Freezing one spin at a time: a lower bound for a C₁₄H₁₄ dianion with one hexagon in the Hubbard model

The neutral parent is C₁₄H₁₄, with the SMILES [CH2]C(=C)C(=C)c1c([CH2])cccc1C=C. Its 14 carbons, numbered in that order, have one π orbital each, and the 14 bonds are 1–2–3, 4–5, 6–7–8, 9–10–11–12–13–14, 2–4, 4–6, 6–12 and 7–9. The Hamiltonian is H = −t Σ hᵢⱼ + U Σ nᵢ↑nᵢ↓, where hᵢⱼ = Σσ (c†ᵢσ cⱼσ + h.c.) hops along a bond. Here t = 1 and U = 6, so energies are in units of t.

We bound E₀, the lowest energy of this finite lattice model with 16 π electrons, from below using only 14×14 matrices.

Bounds are rounded outwards (lower ones down, upper ones up), unless marked “about”. Gaps and percentages come from the printed numbers.

The Hückel levels are ±2.372, ±1.858, ±1.533, ±1.212, ±0.896, ±0.545 and 0 (twice), so 16 free electrons close a shell below a gap of 0.545. Minimizing the one-body part and the interaction separately gives about −4.83. From above, the best determinant found, with Sᶻ = 1, gives 5.623 and a matrix-product state of bond dimension 200 gives E₀ ≤ 3.594, a correlation energy of 2.029.

Every multiplet has a state with eight electrons of each spin. Write H = H↑ + H↓, where H↑ has the up spins' one-body terms and half of the interaction. The down electrons don't move in H↑ (a Falicov–Kimball model), so its minimum is found by freezing them on eight atoms, raising those by 3, and filling the lowest eight levels. H↓ has the same minimum. There are 3,003 patterns, in 2,211 symmetry classes, and all were bounded in interval arithmetic in 0.2 s. These are the lowest eight and the highest two. A bond is cut if just one of its ends holds a frozen electron.

frozen on | equivalent patterns | bonds cut | moving electrons there | energy ≥
{2, 4, 6, 7, 10, 12, 13, 14} | 1 | 8 | 2.47 | 0.8391
{2, 4, 6, 7, 10, 11, 12, 13} | 1 | 7 | 2.45 | 0.8481
{2, 4, 5, 6, 7, 10, 12, 13} | 1 | 8 | 2.47 | 0.8503
{2, 6, 7, 8, 9, 11, 12, 13} | 1 | 7 | 2.41 | 0.8656
{2, 4, 6, 7, 10, 11, 12, 14} | 1 | 8 | 2.47 | 0.8761
{2, 5, 6, 7, 9, 11, 12, 13} | 1 | 9 | 2.47 | 0.8860
{2, 4, 6, 7, 9, 10, 12, 14} | 1 | 8 | 2.47 | 0.8860
{2, 4, 5, 6, 9, 11, 12, 13} | 1 | 7 | 2.43 | 0.8923
{1, 3, 5, 8, 9, 10, 11, 14} | 1 | 7 | 2.62 | 2.5356
{1, 3, 5, 6, 8, 9, 11, 14} | 1 | 12 | 2.80 | 2.6767

With {2, 4, 6, 7, 10, 12, 13, 14} frozen, the filled levels are −0.904, −0.645, −0.465, −0.305, −0.078, 0, 1.329 and 1.907, and the next is 2.736. Before rounding, the filled levels add up to the table's first energy, so E₀ ≥ 2×0.8391 = 1.6782. That closes 77% of the distance from −4.83 to the upper bound and leaves 94% of the correlation energy.

Nothing yet makes the frozen and the moving electrons share one density, as the two spins do at Sᶻ = 0 in any multiplet. Adding Σ wᵢ(nᵢ↑ − nᵢ↓) to H↑ and subtracting it from H↓ leaves H unchanged, and keeps the halves mirror images. A moving electron now pays wᵢ and a frozen one −wᵢ. The table gives mean densities per spin and atom for the pattern above, each rounded on its own, and tuned values of w, with w₁ = 0.

equivalent atoms | frozen | moving | trial state | w
1, 3 | 0 | 0.93 | 0.52 | 0
2 | 1 | 0.18 | 0.55 | −0.21
4 | 1 | 0.30 | 0.61 | −0.18
5 | 0 | 0.94 | 0.56 | 0
6 | 1 | 0.49 | 0.60 | −0.16
7 | 1 | 0.22 | 0.60 | −0.21
8 | 0 | 0.94 | 0.57 | 0
9 | 0 | 0.89 | 0.60 | −0.12
10 | 1 | 0.14 | 0.58 | −0.14
11 | 0 | 0.89 | 0.60 | −0.12
12 | 1 | 0.31 | 0.60 | −0.19
13 | 1 | 0.50 | 0.55 | −0.12
14 | 1 | 0.33 | 0.53 | −0.03

lowest patterns now | bonds cut | filled levels' sum ≥ | Σw over the pattern | energy ≥
{2, 5, 6, 9, 10, 11, 12, 13} | 8 | 0.2216 | −1.06 | 1.2816
{1, 5, 6, 9, 10, 11, 12, 13} | 6 | 0.4335 | −0.85 | 1.2835
{1, 4, 5, 6, 7, 8, 10, 13} | 8 | 0.4741 | −0.81 | 1.2841
{2, 4, 5, 6, 8, 10, 13, 14} | 8 | 0.4444 | −0.84 | 1.2844
{2, 4, 5, 6, 7, 8, 10, 13} | 8 | 0.2648 | −1.02 | 1.2848
{1, 4, 5, 6, 8, 10, 13, 14} | 8 | 0.6573 | −0.63 | 1.2873

So E₀ ≥ 2×1.2816 = 2.5632, and the gap shrinks by 46%, to 51% of the correlation energy. For other U and electron numbers N the same steps give:

U | N | a lowest pattern at w = 0 | bonds cut | E₀ ≥ | with tuned w | E₀ ≤ (determinant)
−4 | 16 | {1, 3, 5, 6, 8, 9, 11, 13} | 13 | −40.939 | −40.649 | −38.167
0.5 | 16 | {2, 4, 5, 7, 10, 12, 13, 14} | 10 | −14.858 | −14.577 | −14.487
2 | 16 | {2, 4, 6, 7, 10, 12, 13, 14} | 8 | −9.529 | −8.769 | −7.527
4 | 16 | {2, 4, 6, 7, 10, 12, 13, 14} | 8 | −3.531 | −2.653 | −0.097
8 | 16 | {2, 6, 7, 8, 9, 11, 12, 13} | 7 | 6.408 | 7.276 | 10.508
16 | 16 | {2, 4, 5, 6, 7, 11, 12, 13} | 6 | 23.643 | 24.363 | 27.498
6 | 14 | {2, 5, 6, 8, 9, 11, 13} | 14 | −7.223 | −7.223 | −4.496
6 | 18 | {2, 4, 6, 7, 9, 10, 11, 12, 13} | 5 | 11.315 | 12.829 | 16.109